²⁴Na in the d5/2–s1/2 shell model with a Gaussian force, spin 0

²⁴Na is modelled as three protons and five neutrons outside an inert ¹⁶O core, in the finite basis of the orbits 0d5/2 and 1s1/2 at ε = 0 and 0.9 MeV. They interact only through the force v exp(−r₁₂²/(0.8 b)²), for oscillator orbitals of length b, with v = −40, −40, 0 and 0 MeV in triplet-even, singlet-even, triplet-odd and singlet-odd states. Bound E, the lowest of the 19 levels with spin I = 0.

Bounds are rounded outwards (lower ones down, upper ones up). Gaps come from the printed numbers.

Diagonal elements of the interaction V, in MeV:
d5/2–d5/2, J = 0…5: −2.34, −1.33, −0.71, −0.96, −0.37, −1.87
d5/2–s1/2, J = 2, 3: −0.69, −1.74 (T = 0) and −1.04, 0 (T = 1)
s1/2–s1/2, J = 0, 1: −2.06, −2.06
Between J = 0 pairs in d5/2, s1/2, V ≈ [−2.34, −0.76; −0.76, −2.06].

Average over all determinants of protons (d5/2)³, neutrons (d5/2)⁵. Pair counts times means of the unrounded V, isospin 0 then 1, are 8.75·(−1.4859) + 19.25·(−0.6165) for d5/2–d5/2. With Σε = 0, this centroid, taken without regard to spin, is −24.87.

H is the sum over 28 pairs of V + (ε₁ + ε₂)/7, whose lowest eigenvalues, with their (J, T), are at least −2.872 (0, 1), −2.133 (1, 0), −2.104 (3, 0) and −1.867 (5, 0). So E ≥ 28·(−2.872) ≥ −80.42. By Yang's bound one pair state holds at most 8·10/(2·16) = 5/2 pairs, so filling the multiplets gives E ≥ (15/2)·(−2.872) + (15/2)·(−2.133) + 13·(−2.104) ≥ −64.89.

Minimizing ⟨H⟩ over two-body density matrices that obey necessary conditions gives a lower bound. Coupled to good angular momentum, the matrix has 16 entries, with ⟨I²⟩ = 0 and ⟨T²⟩ ≥ 2. D, Q and G require ⟨O†O⟩ ≥ 0 for O = aa, a†a† and a†a, and T1 and T2 require ⟨O†O + OO†⟩ ≥ 0 for a†a†a† and a†a†a, in blocks labelled by the rank and isospin of O. Where a row's optimum clearly violates a block not yet imposed, one is named. The last row gives up isospin averaging, to fix exactly Z = 3 valence protons.
conditions | blocks, largest size | E ≥ | gap | violated eigenvalue | time
D | 8, 2 | −69.56 | 1979% | G(1, 0): −4.7 | 7 ms
DQ | 16, 2 | −64.37 | 1737% | G(1, 0): −3.0 | 10 ms
DG | 20, 3 | −34.92 | 367% | Q(3, 0): −0.0044 | 20 ms
DQG | 28, 3 | −34.90 | 367% | T2(3/2, 1/2): −0.29 | 20 ms
+T1 | 40, 6 | −32.24 | 243% | T2(5/2, 1/2): −0.086 | 30 ms
+T2 | 55, 18 | −31.00 | 185% | – | 60 ms
+sharp Z | 62, 36 | −30.95 | 183% | – | 0.1 s
From above, diagonalization (388 states, 50 ms) gives −27.02. So −30.95 ≤ E ≤ −27.02 MeV, with the lower bound from the +sharp Z row, whose own certificate isn't printed. Gaps to that upper bound are shares of 2.15 MeV, the trial state's gain below the centroid.

In the trial state, the DQG certificate's squares make up its gap of 7.88 MeV (G 84%, Q 16%). Of its 12 G blocks, these matter most. Listed, from unrounded values, are the lowest eigenvalue at the DQ optimum, the MeV lost if the block is dropped, its squares' value in the trial state, and the main transitions in its leading square (where that is well determined).
block | eigenvalue | loss | value | transitions
(3, 0) | −1.83 | 2.6 | 0.70 | 75% d5/2→d5/2, 13% s1/2→d5/2, 12% d5/2→s1/2
(1, 1) | −1.07 | 1.8 | 2.95 | 56% d5/2→d5/2, 44% s1/2→s1/2
(1, 0) | −3.00 | 1.2 | 0.05 | –
(3, 1) | −0.28 | 0.69 | 2.03 | 39% d5/2→d5/2, 31% s1/2→d5/2, 30% d5/2→s1/2
(2, 0) | −1.83 | 0.27 | 0.57 | 50% s1/2→d5/2, 50% d5/2→s1/2
(0, 1) | −0.33 | 0.078 | 0.25 | 97% d5/2→d5/2

The orbits' occupations (uncertified), and the number of pairs in the fullest J = 0 isotriplet:
optimum | d5/2 | s1/2 | pairs
DQ | 6.00 | 2.00 | 16.30
DQG | 6.02 | 1.98 | 3.11
+T1 | 6.47 | 1.53 | 3.18
+T2 | 6.51 | 1.49 | 2.61
diagonalization | 6.01 | 1.99 | 2.39

With ⟨H⟩ ≤ −27.02 added, the last rung proves that the lowest state has, on average, 4.05 to 7.99 nucleons in d5/2 and 0.01 to 3.95 in s1/2.